Certifying the spin gap of a C₁₂H₁₂ dication with one square in the Hubbard model

The neutral parent is C₁₂H₁₂, with the SMILES C=CC1=C(C=C)C(C=C)=C1C=C. Its 12 carbons, numbered in that order, have one π orbital each, and the 12 bonds are 1–2–3–4–5–6, 7–8–9, 10–11–12, 3–10, 4–7 and 7–10. The Hamiltonian is H = −t Σ hᵢⱼ + U Σ nᵢ↑nᵢ↓, where hᵢⱼ = Σσ (c†ᵢσ cⱼσ + h.c.) hops along a bond. Here t = 1 and U = 3, so energies are in units of t.

For 10 π electrons in this finite lattice model, E(S) is the lowest energy with total spin S. Which spin lies lowest, and by how much?

Bounds are rounded outwards (lower ones down, upper ones up). Gaps and percentages come from the rounded numbers.

The Hückel levels are ±2.4812, ±1.4142 (twice), ±1.1701, ±0.6889 and 0 (twice), so 10 free electrons close a shell below a gap of 0.6889. The table has the first four of the six possible spins.

S | multiplets | free electrons | E(S) ≤ (Lanczos vector)
0 | 169,884 | −14.34 | −9.789
1 | 283,140 | −13.65 | −9.323
2 | 141,570 | −12.48 | −8.665
3 | 30,030 | −10.38 | −7.519

The trial states suggest Δ = E(1) − E(0) ≈ 0.466, but a positive lower bound on Δ needs a lower bound on E(1) above −9.789. We minimize ⟨H⟩ over moments for which ⟨A†B⟩ is a positive semidefinite matrix, and verify the dual solution in interval arithmetic. The sector enters as ⟨A†Z⟩ = 0 for Z = Σnᵢ − 10 and the total Sᶻ − S and S⁺, which annihilate a multiplet's top state. Moments are averaged over the eight permutations of the atoms that preserve H. Rung 0 draws A and B from 1, cᵢσ, nᵢ, nᵢ↑nᵢ↓, cᵢ↑cᵢ↓ and the spins Sᵢ, and each later rung adds a family, all together with adjoints, spin-rotated images and i ↔ j.

rung | added | moments | seconds | E(0) ≥ | E(1) ≥ | Δ ≥ | Δ ≤
0 | – | 105 and 186 | 0.3 | −14.338 | −13.649 | −3.860 | 5.015
1 | nᵢ↓cᵢ↑ on the 12 atoms | 144 and 264 | 0.4 | −10.697 | −10.440 | −0.651 | 1.374
2 | Sᶻᵢcⱼ↑ + S⁻ᵢcⱼ↓ on the 12 bonds | 263 and 509 | 1.2 | −10.134 | −9.814 | −0.025 | 0.811
3 | Sᶻᵢcₖ↑ + S⁻ᵢcₖ↓ on the 14 pairs i, k two bonds apart | 466 and 956 | 5.8 | −10.013 | −9.713 | 0.076 | 0.690
4 | c†ᵢσ cⱼσ′ and cᵢσ cⱼσ′ on the 12 bonds | 590 and 1271 | 11 | −10.008 | −9.695 | 0.094 | 0.685
5 | nᵢcⱼ↑ on the 12 bonds | 821 and 1744 | 21 | −9.936 | −9.609 | 0.180 | 0.613
6 | c†ⱼ↓cᵢ↑cᵢ↓ on the 12 bonds | 1107 and 2324 | 32 | −9.889 | −9.535 | 0.254 | 0.566

Rung 3 is the first to prove Δ > 0, and the last bracket is 67% as wide as the expected gap. For the other spins, rung 2 without the condition on S⁺ gives E(S) ≥ −9.065 for all S ≥ 2. So the ground state is a singlet, and these bounds put every other spin at least 0.254 higher. The differences of each rung's two lower bounds, 0.257, 0.320, 0.300, 0.313, 0.327 and 0.354 from rung 1 on, are only estimates. At rung 5, a rotation-invariant mixture with only ⟨S²⟩ ≥ 2 has 821 moments and gives E(1) ≥ −9.937, a loss of 0.328. Keeping Sᶻ = 1 but dropping the condition on S⁺ gives −9.610, a loss of 0.001.

Some uncertified moments at rung 6, beside the symmetry-averaged trial states', are:

moment | S = 0, optimum | S = 0, trial | S = 1, optimum | S = 1, trial
⟨Sᶻ₁⟩ | 0.000 | 0.000 | 0.165 | 0.176
⟨Sᶻ₂⟩ | 0.000 | 0.000 | 0.014 | −0.004
⟨Sᶻ₃⟩ | 0.000 | 0.000 | 0.070 | 0.077
⟨h₁₂⟩ | 1.377 | 1.410 | 1.216 | 1.229
⟨h₂₃⟩ | 0.969 | 0.946 | 1.036 | 1.050
⟨h₃₄⟩ | 0.841 | 0.845 | 0.794 | 0.770
electrons per orbital at −1.1701 | 1.825 | 1.832 | 1.756 | 1.782
electrons per orbital at −0.6889 | 1.704 | 1.763 | 1.106 | 1.027
electrons per orbital at 0.0000 | 0.183 | 0.131 | 0.545 | 0.532
electrons per orbital at 0.6889 | 0.121 | 0.131 | 0.117 | 0.125

For other values of U the first rungs give these lower bounds on Δ.

U | E(0) ≤ | E(1) ≤ | difference | rung 1 | rung 2 | rung 3 | rung 4 | rung 5 | rung 6
1 | −12.434 | −11.846 | 0.588 | 0.285 | 0.443 | 0.487 | 0.494 | 0.518 | 0.543
2 | −10.941 | −10.421 | 0.520 | −0.213 | 0.183 | 0.265 | 0.280 | 0.333 | 0.389
4 | −8.908 | −8.485 | 0.423 | −1.004 | −0.183 | −0.072 | −0.050 | 0.065 | 0.146
8 | −6.947 | −6.644 | 0.303 | −1.795 | −0.517 | −0.375 | −0.349 | −0.171 | −0.080
16 | −5.624 | −5.435 | 0.189 | −2.278 | −0.724 | −0.550 | −0.534 | −0.298 | −0.194